Temple's bound for an electron and 13 charges in a centred icosahedron

Centre 1 (charge 3) is at the origin; centres 2–13 (charge −0.5) are 3 from the origin along the cyclic shifts of (0,±2,±(√5+1)). They are held fixed. An electron in ℝ³, at distances r₁, …, r₁₃ from them, has H = −½Δ − 3/r₁ + 0.5/r₂ + … + 0.5/r₁₃ in atomic units. We enclose its ground energy E from a trial function's mean ⟨H⟩ and variance σ².

Bounds are rounded outwards (lower ones down, upper ones up), and gaps come from the printed numbers. Each basis's ⟨H⟩ and Eckart's numerator are rounded up, and ρ and Eckart's denominator down.

The point group Ih makes the sites within {2–13} equivalent. The distances, which the sums use unrounded, are
site | to 1 | to 2–13 | others' charge/distance, summed | ⟨H⟩ in its 1s orbital
1 | – | 3 (×12) | −2.00 | −2.50
2 | 3 | 3.15 (×5), 5.10 (×5), 6 | −0.366 | –

The ground state has no node, so the group leaves it unchanged, and all trial functions below are invariant too. If ρ is at most the next level of that symmetry, then ⟨(H−E)(H−ρ)⟩ ≥ 0, so E ≥ ⟨H⟩ − σ²/(ρ − ⟨H⟩) once ⟨H⟩ < ρ. Birman–Schwinger with N Sturmian shells on each of the 13 sites and a bounded tail certifies these floors under the first three such levels:
N | lowest | second | third | time
2 | −4.50 | −0.575 | −0.501 | 9 ms
4 | −4.41 | −0.193 | −0.181 | 20 ms
6 | −3.74 | −0.0971 | −0.0919 | 10 ms
8 | −3.30 | −0.0586 | −0.0556 | 30 ms
12 | −2.90 | −0.0280 | −0.0267 | 90 ms
20 | −2.640 | −0.01070 | −0.01021 | 1.5 s
So take ρ = −0.0107.

As a first trial function u, add up
e^(−0.5r₁²) + 9e^(−2.5r₁²) + 10e^(−15r₁²).
With T = −½Δ and V = T − H, normalized u has ⟨T⟩ = 4.12, ⟨V⟩ = 6.54, ‖Tu‖² = 57.2, 2⟨Tu,Vu⟩ = 136.5 and ⟨V²⟩ = 105.7. So ⟨H⟩ is in [−2.43, −2.42] and σ² = ‖Hu‖² − ⟨H⟩² ≈ 57.2 − 136.5 + 105.7 − 5.9, from unrounded integrals, is at most 20.5, which gives E ≥ −2.43 − 20.5/2.4093 ≥ −11.0.

Now give each site Gaussians with exponents 0.12×2.5ʲ, j = 0–31 for s, 1–10 for p, 1–6 for d and 2–4 for f, and keep their combinations of that symmetry; the interval integrals take 18 s. Temple uses the Ritz vector, and Lehmann's bound is Temple's maximized over the basis, which grows in j or in angular momentum, whichever gives the smaller σ². The split is the percentage of σ² within 0.05 of a site, from 0.05 to 0.5, and beyond 0.5 (uncertified).
basis | size | ⟨H⟩ | σ² ≤ | split | Temple | Lehmann | its gap/(−E)
s, j≤3 | 8 | −1.808 | 16.8 | 37/54/9 | −11.16 | −7.67 | 234%
sp, j≤3 | 11 | −1.815 | 17.0 | 37/54/9 | −11.24 | −7.67 | 234%
spd, j≤3 | 14 | −1.842 | 17.5 | 37/53/10 | −11.40 | −7.66 | 233%
spd, j≤6 | 26 | −2.473 | 17.9 | 86/14/<1 | −9.75 | −6.28 | 152%
spd, j≤10 | 38 | −2.499 | 3.90 | 99/1/<1 | −4.07 | −3.72 | 49%
spd, j≤15 | 48 | −2.499 | 0.415 | 100/<1/<1 | −2.67 | −2.66 | 6.4%
spd, j≤20 | 58 | −2.4999 | 0.0423 | 100/<1/<1 | −2.517 | −2.517 | 0.68%
spd, j≤25 | 68 | −2.49999 | 0.00450 | 95/1/4 | −2.5018 | −2.5018 | 0.072%
spd, j≤31 | 80 | −2.499996 | 0.000496 | 58/11/31 | −2.50020 | −2.50019 | 0.0078%
spdf, j≤31 | 83 | −2.499996 | 0.000489 | 58/11/31 | −2.50020 | −2.50018 | 0.0074%
In the last row Temple's bound is 0.000489/2.49 ≈ 0.00020 under ⟨H⟩, and beats the Sturmian floor −2.640.

Raising the top exponent from 111759 to 1.1×10⁷ divides σ² by 9.8 and lifts Temple's bound by 0.15, while the unrounded ⟨H⟩ moves by 1×10⁻⁷. A missing cusp costs variance in proportion to (charge × ψ)² at the site. The best ψ has |ψ| = 2.9 at {1} and |ψ| = 0.00028 at {2–13}, which, counting every site, predicts shares of 100% and <1%; within 0.05 of the sites, the row spd, j≤15 has 100% and <1%.

Leaving out some of the 83 functions moves the two unrounded bounds as follows:
left out | ⟨H⟩ rises by | Lehmann falls by
j>10 | 0.00013 | 1.2
exponents up to 0.3 | 7.7×10⁻⁷ | 3.5×10⁻⁶
p | 7.6×10⁻⁸ | 8.5×10⁻⁷
d | 3.4×10⁻⁷ | 1.0×10⁻⁶
f | 2.9×10⁻⁷ | 2.0×10⁻⁶
those on {1} | 2.2 | 15
those on {2–13} | 5.4×10⁻⁶ | 1.0×10⁻⁵

With ρ = −0.575 from N = 2, Temple's last gap would be 0.00025 in place of 0.00020. Lehmann's method can't use the third floor, −0.0103, as the second Ritz value, 0.6365, isn't clearly under it. By Eckart's inequality, at most (⟨H⟩ − E)/(ρ − E) ≤ 0.00019/2.48 ≤ 7.7×10⁻⁵ of the last Ritz vector's squared norm lies outside the true state. Altogether −2.50018 ≤ E ≤ −2.499996.